Which occupied and virtual blocks of T1 and T2 matter: 8 electrons in 7 orbitals of Zn(CO)O

Zn(CO)O, bent to 120°. It lies in the xy plane. Bond lengths in Å: Zn–C 1.82; Zn–O4 1.61. We keep 8 electrons in 7 localized RHF/def2-SVP orbitals, and freeze the other 44. Filled in the mean field: 1 = σ(Zn–C), 2 = sp(O4), 3 = pz(O4), 4 = π(Zn–O4). Empty: 5 = sp(Zn) − p(O4), 6 = pz(Zn), 7 = σ*(Zn–C).

H = Σ h_pq E_pq + ½ Σ (pq|rs)(E_pq E_rs − δ_qr E_ps), where E_pq = a_p†a_q + b_p†b_q, and a and b annihilate up and down electrons. Our bounds are for this finite model, defined by these rounded integrals, with h_pq = h_qp, (pq|rs) = (qp|rs) = (rs|pq) and all others zero. Repulsion integrals under 8 were replaced by their mean field. All energies are in millihartree.
h11 = −2667, h22 = −4116, h33 = −3643, h44 = −3533, h55 = −2169, h66 = −2184, h77 = −1772, h12 = 29, h14 = 17, h15 = 49, h17 = 120, h24 = 15, h25 = −91, h27 = −156, h36 = 648, h45 = 709, h47 = −264, h57 = 157
(11|11) = 651, (11|22) = 185, (11|33) = 213, (11|44) = 212, (11|55) = 270, (11|66) = 286, (11|77) = 415, (22|22) = 849, (22|33) = 625, (22|44) = 596, (22|55) = 307, (22|66) = 322, (22|77) = 245, (33|33) = 633, (33|44) = 552, (33|55) = 310, (33|66) = 351, (33|77) = 261, (44|44) = 587, (44|55) = 331, (44|66) = 330, (44|77) = 268, (55|55) = 364, (55|66) = 313, (55|77) = 290, (66|66) = 352, (66|77) = 292, (77|77) = 339
(15|15) = 15, (16|16) = 10, (17|17) = 72, (23|23) = 71, (24|24) = 65, (25|25) = 22, (26|26) = 21, (27|27) = 12, (34|34) = 28, (35|35) = 8, (36|36) = 82, (45|45) = 92, (46|46) = 12, (47|47) = 22, (56|56) = 30, (57|57) = 38, (67|67) = 21
(11|15) = −49, (11|17) = −120, (11|27) = −15, (11|36) = 26, (11|45) = 21, (11|47) = 9, (11|57) = 65, (22|14) = −8, (22|25) = 27, (22|27) = 57, (22|36) = −172, (22|45) = −181, (22|47) = 63, (22|57) = −61, (33|25) = 16, (33|27) = 34, (33|36) = −150, (33|45) = −142, (33|47) = 46, (33|57) = −52, (44|25) = 16, (44|27) = 31, (44|36) = −120, (44|45) = −148, (44|47) = 45, (44|57) = −58, (55|15) = 17, (55|17) = 9, (55|27) = 10, (55|36) = −11, (66|17) = 10, (66|36) = −9, (66|45) = −14, (66|47) = 9, (77|15) = −15, (77|17) = −45, (77|24) = 8, (77|36) = 8, (77|57) = 23
(15|17) = 26, (16|56) = 10, (16|67) = 11, (17|57) = −11, (23|26) = −35, (24|25) = −34, (24|27) = 15, (25|36) = −10, (25|45) = −14, (27|36) = −17, (27|45) = −15, (27|57) = −8, (34|35) = −10, (34|56) = 11, (35|46) = 8, (36|45) = 69, (36|47) = −26, (36|57) = 22, (45|47) = −32, (45|57) = 25, (46|56) = 10, (56|67) = 8

We want the energy E of the lowest singlet to within 0.1, using only some blocks of the three-index conditions. A block takes each factor from one class of the mean field's orbitals: occupied (o), {1,2,3,4}; virtual (v), {5,6,7}. The variational 2-RDM (two-electron reduced density matrix) lower bound, or bootstrap, is a semidefinite program. Its unknowns are the one- and two-body moments (expectation values), and it minimizes ⟨H⟩ under conditions that the true state meets. The moments that it finds, the minimizer, need not be those of any state. They can be taken real, and averaged over spin rotations and the changes of orbitals' signs that leave H unchanged. We start with the sum rules ⟨N⟩ = 8, ⟨E_pq N⟩ = 8⟨E_pq⟩ and ⟨S²⟩ = 0, and with ⟨O†O⟩ ≥ 0 for every O that removes two electrons (the P condition), adds two (Q) or moves one (G). At each step we try further conditions, shortlist them, and from that list keep the cheapest that meets the target, or else the cheapest that gains at least half as much as the best. A new block can be a matrix of its own, or share one with other blocks, which adds the entries between them. If it joins the last matrix that we kept, we count only the rise in cost.

For orbital 1, say, α1 = a1†a1, β1 = b1†b1, α1′ = 1 − α1, n1 = E11, m1 = 2 − n1, and z1 projects on zero occupation. A configuration lists the number of electrons in each orbital. The upper bound comes from a trial state, here the lowest singlet eigenvector, at −16045.195. Its main configurations, with their weights rounded down, are 2222000 92.5%, 2211110 2.4%, 2220200 1.9%, 2221100 1.2%, 2202020 0.61%, 2210210 0.24%. Numbers are computed in floating point unless they are called proved. Proved bounds are rounded outwards. Unproved energies and gains can be off by 1 in their last digit, as we round them so that they add up. Working uses the printed numbers, an expectation value given without working uses the unrounded moments, and a 0 may be a small number rounded.

Step 1. P, Q and G give −16047.169, which leaves a gap of 1.974. We show a few of the moments, rounded, in units of 10⁻⁵. We mostly pick ones that differ a lot from the trial state's, or that a test below depends on.
moment | meaning | trial state | minimizer
m1n5 | holes in σ(Zn–C) times electrons in orbital 5 | 189 | 519
m1n6 | holes in σ(Zn–C) times electrons in pz(Zn) | 28 | 703
m1n7 | holes in σ(Zn–C) times electrons in σ*(Zn–C) | 665 | 950
m3n6 | holes in pz(O4) times electrons in pz(Zn) | 6043 | 6496
n6n7 | electrons in pz(Zn) times electrons in σ*(Zn–C) | 194 | 790
E63² | a pair from pz(O4) to pz(Zn) | −14347 | −15990
E71² | a pair from σ(Zn–C) to σ*(Zn–C) | −7397 | −8619
Against the trial state, the minimizer changes the terms of H that move no electrons by +2.77. Among the others, it saves most on moving a pair from pz(O4) to pz(Zn) (−1.35), then a pair from σ(Zn–C) to σ*(Zn–C) (−0.88), then a pair from π(Zn–O4) to orbital 5 (−0.88).

To find the numbered tests, we scan thousands of simple three-index inequalities at the minimizer, and pick a few that it breaks, favouring short ones with a large estimated gain.

Erdahl's T2 condition is ⟨O†O + OO†⟩ ≥ 0 for any sum O of products of a creator followed by two annihilators. The three-body terms cancel.
(1) This tests a diagonal element of T2 on pz(O4), pz(Zn) and σ*(Zn–C), with u = a7†a3a6, writing (u,v) for ⟨u†v + vu†⟩.
(u,u) = ⟨α3α6α7′ + α3′α6′α7⟩ = ⟨α6 − α3′α6 + α3′α7 − α6α7⟩ = 2387 − 2356 + 107 − 215 = −77, which is impossible. The trial state gives 35.

T1 is like T2, but for products of three annihilators.
(2) This tests a diagonal element of T1 on σ(Zn–C), orbital 5 and σ*(Zn–C), with u = a1a5a7.
(u,u) = ⟨α1α5α7 + α1′α5′α7′⟩ = ⟨α1′ − α1′α5 − α1′α7 + α5α7⟩ = 266 − 143 − 239 + 66 = −50, which is impossible. The trial state gives 11.1.

A condition's cost is its number of Lagrange multipliers: one for an equation or inequality, and r(r + 1)/2 for each spin block with r rows, which makes 3724 for P, Q and G. Its least eigenvalue is that of its matrix at the current minimizer, in the moments' units, with a row for each distinct product of operators. Its gain is the rise in the bound when we add it and solve again.
condition | cost | least eigenvalue | gain
T1 on ooo | 220 | 92692 | 0.000
T1 on oov | 1347 | −64 | 0.158
T1 on ovv | 744 | −52 | 0.136
T1 on vvv | 37 | 92657 | 0.000
T2 on o†oo | 2380 | −45 | 0.015
T2 on o†ov | 5832 | −60 | 0.220
T2 on o†vv | 744 | 92628 | 0.000
T2 on v†oo | 1347 | 92622 | 0.000
T2 on v†ov | 3294 | −126 | 0.202
T2 on v†vv | 423 | −4.5 | 0.000
We keep T1 on ovv, and the gap falls to 1.838.

Step 2. The unit is now 10⁻⁴.
moment | meaning | trial state | minimizer
z1 | σ(Zn–C) empty | 21 | 25
m1n6 | holes in σ(Zn–C) times electrons in pz(Zn) | 3 | 67
m2n7 | holes in sp(O4) times electrons in σ*(Zn–C) | 9 | 32
n6n7 | electrons in pz(Zn) times electrons in σ*(Zn–C) | 19 | 77
E63² | a pair from pz(O4) to pz(Zn) | −1435 | −1591

(3) This tests the amplitude for moving an electron from σ(Zn–C) to orbital 5 with the T2 operators u = b1†a1a5, v = b5†a1a5 and w = b6†a1a6.
(u,u) = ⟨α1β1′α5 + α1′β1α5′⟩ = ⟨α1′ − α1′β1′ − α1′α5 + β1′α5⟩ = 25 − 25 − 11 + 10 = −1, which is already impossible
(v,v) = ⟨α1α5β5′ + α1′α5′β5⟩ = ⟨α5 − α1′α5 + α1′β5 − α5β5⟩ = 452 − 11 + 10 − 251 = 200
(w,w) = ⟨α1α6β6′ + α1′α6′β6⟩ = ⟨α6 − α1′α6 + α1′β6 − α6β6⟩ = 241 − 17 + 17 − 90 = 151
(u,v) = ⟨b5†b1α1′ − b5†b1α5⟩ = −1 − (−13) = 12
(u,w) = ⟨−a5†b6†b1a6⟩ = 11
(v,w) = ⟨−a5†b6†b5a6⟩ = −21
For O = 15u − v − w, (O,O) = 225(−1) + 200 + 151 − 30(12) − 30(11) + 2(−21) = −606, which is impossible. The trial state gives 288.

(4) This tests the amplitude for moving a pair from σ(Zn–C) to σ*(Zn–C) with the T1 operators u = a2a7b7, v = a2a5b7 and w = a1b1a2.
(u,u) = ⟨α2α7β7 + α2′α7′β7′⟩ = ⟨α2′ − α2′α7 − α2′β7 + α7β7⟩ = 11 − 9 − 7 + 22 = 17
(v,v) = ⟨α2α5β7 + α2′α5′β7′⟩ = ⟨α2′ − α2′α5 − α2′β7 + α5β7⟩ = 11 − 7 − 7 + 18 = 15
(w,w) = ⟨α1β1α2 + α1′β1′α2′⟩ = ⟨1 − α1′ − β1′ − α2′ + α1′β1′ + α1′α2′ + β1′α2′⟩ = 10000 − 25 − 25 − 11 + 25 + 7 + 7 = 9978
(u,v) = ⟨−a7†a5α2′ + a7†a5β7⟩ = −2 + 1 = −1
(u,w) = ⟨a7†b7†b1a1⟩ = −421
(v,w) = ⟨a5†b7†b1a1⟩ = −156
For O = 20u + 10v + w, (O,O) = 400(17) + 100(15) + 9978 + 400(−1) + 40(−421) + 20(−156) = −2082, which is impossible. The trial state gives 1503.

From here on we list a block on its own only if its least eigenvalue is negative, and among the six lowest for single blocks. We try only a few shared matrices: up to five that add a block to the last matrix that we kept and, from step 3, up to two that pair new blocks of the other type, T1 or T2. Where there are more to choose from, we compare their least eigenvalues, and favour low ones. We solve with 12 conditions, and list 7.
condition | cost | least eigenvalue | gain
T1 on oov | 1347 | −5.1 | 0.107
T2 on o†oo | 2380 | −3.6 | 0.016
T2 on o†ov | 5832 | −5.5 | 0.163
T2 on v†ov | 3294 | −4.9 | 0.099
T1 on ovv and ooo in one matrix | 988 | −6.6 | 0.256
T1 on ovv and oov in one matrix | 3291 | −11 | 0.474
T1 on ovv and vvv in one matrix | 337 | −2.3 | 0.024
We keep T1 on ovv and ooo in one matrix, and the gap falls to 1.582.

Step 3. The unit is now 10⁻⁵.
moment | meaning | trial state | minimizer
m1n6 | holes in σ(Zn–C) times electrons in pz(Zn) | 28 | 545
m4n5 | holes in π(Zn–O4) times electrons in orbital 5 | 13145 | 13976
n6n7 | electrons in pz(Zn) times electrons in σ*(Zn–C) | 194 | 684
E63² | a pair from pz(O4) to pz(Zn) | −14347 | −15902
E53E31 | electrons from pz(O4) to orbital 5 and from σ(Zn–C) to pz(O4) | 39 | 471

(5) This tests the amplitude for moving two electrons from pz(O4) and orbital 5 to π(Zn–O4) and pz(Zn) with the T2 operators u = b1†a1a3, v = b1†a3a5 and w = b1†a4a6.
(u,u) = ⟨α1β1′α3 + α1′β1α3′⟩ = ⟨β1′ − α1′β1′ + α1′α3′ − β1′α3′⟩ = 240 − 235 + 82 − 89 = −2, which is already impossible
(v,v) = ⟨β1′α3α5 + β1α3′α5′⟩ = ⟨α3′ − β1′α3′ + β1′α5 − α3′α5⟩ = 2395 − 89 + 88 − 730 = 1664
(w,w) = ⟨β1′α4α6 + β1α4′α6′⟩ = ⟨α4′ − β1′α4′ + β1′α6 − α4′α6⟩ = 4601 − 68 + 136 − 751 = 3918
(u,v) = ⟨−a5†a1β1′ + a5†a1α3′⟩ = −(−10) + 137 = 147
(u,w) = ⟨a4†a6†a3a1⟩ = −79
(v,w) = ⟨a4†a6†a5a3⟩ = −2360
For O = 7u − 2v − w, (O,O) = 49(−2) + 4(1664) + 3918 − 28(147) − 14(−79) + 4(−2360) = −1974, which is impossible. The trial state gives 942.

(6) This tests the amplitude for moving an electron from orbital 5 to σ*(Zn–C) with the T1 operators u = a2a4a5, v = a2a3a6 and w = a2a4a7.
(u,u) = ⟨α2α4α5 + α2′α4′α5′⟩ = ⟨α5 + α2′α4′ − α2′α5 − α4′α5⟩ = 4546 + 10 − 63 − 4427 = 66
(v,v) = ⟨α2α3α6 + α2′α3′α6′⟩ = ⟨α6 + α2′α3′ − α2′α6 − α3′α6⟩ = 2417 + 24 − 46 − 2365 = 30
(w,w) = ⟨α2α4α7 + α2′α4′α7′⟩ = ⟨α7 + α2′α4′ − α2′α7 − α4′α7⟩ = 376 + 10 − 65 − 227 = 94
(u,v) = ⟨a3†a6†a5a4⟩ = −28
(u,w) = ⟨a7†a5 − a7†a5α2′ − a7†a5α4′⟩ = −588 − 19 − (−692) = 85
(v,w) = ⟨a4†a7†a6a3⟩ = −4
For O = 3u + 2v − 2w, (O,O) = 9(66) + 4(30) + 4(94) + 12(−28) − 12(85) − 8(−4) = −234, which is impossible. The trial state gives 87.

We solve with 12 conditions, and list 8.
condition | cost | least eigenvalue | gain
T1 on oov | 1347 | −35 | 0.053
T2 on o†oo | 2380 | −27 | 0.006
T2 on o†ov | 5832 | −27 | 0.049
T2 on v†ov | 3294 | −36 | 0.047
T1 on ovv, ooo and oov in one matrix | 4323 | −111 | 0.558
T1 on ovv, ooo and vvv in one matrix | 501 | −50 | 0.091
T2 on o†ov and v†ov in one matrix | 17766 | −84 | 0.363
T2 on v†ov and v†vv in one matrix | 5985 | −63 | 0.160
We keep T1 on ovv, ooo and oov in one matrix, and the gap falls to 1.024.

Step 4. The unit is now 10⁻⁴.
moment | meaning | trial state | minimizer
m4 | holes in π(Zn–O4) | 881 | 910
n5 | electrons in orbital 5 | 862 | 896
m1n6 | holes in σ(Zn–C) times electrons in pz(Zn) | 3 | 31
E54² | a pair from π(Zn–O4) to orbital 5 | −2675 | −2779
E63² | a pair from pz(O4) to pz(Zn) | −1435 | −1560
Against the trial state, the minimizer changes the terms of H that move no electrons by +2.09. Among the others, it saves most on moving a pair from pz(O4) to pz(Zn) (−1.02), then a pair from π(Zn–O4) to orbital 5 (−0.96), then two electrons from pz(O4) and π(Zn–O4) to orbital 5 and pz(Zn) (−0.45).

We solve with 10 conditions, and list 3.
condition | cost | least eigenvalue | gain
T1 on ovv, ooo, oov and vvv in one matrix | 903 | −1.6 | 0.040
T2 on o†ov and v†oo in one matrix | 12651 | −0.89 | 0.013
T2 on o†oo and o†ov in one matrix | 15508 | −0.78 | 0.005
We keep T1 on ovv, ooo, oov and vvv in one matrix, and the gap falls to 0.984.

In one more step we solve with 8 conditions, but the one that we would keep narrows the gap by only 2%. We stop without it.

T2′ extends T2 by letting each of its two squares add its own single annihilators, on any of the same orbitals, to O.
These four additions cost 6958, and fall short of the target. For comparison, P, Q and G would leave 0.984 with all of T1 at a cost of 6958, or 0.086 with all of T2′ at a cost of 74781.

For the conditions that we kept, the Lagrange multipliers write H as a constant plus terms with nonnegative expectation values (a sum-of-squares certificate, too long to print). Rounding them and the trial state, checking in exact arithmetic and rounding the result outwards proves −16046.180 ≤ E ≤ −16045.194.
Evaluating the certificate in the trial state shows where the remaining gap is, rounded so as to add up: 0.024 in P, 0.057 in Q, 0.658 in G and 0.245 in T1 on ovv, ooo, oov and vvv in one matrix.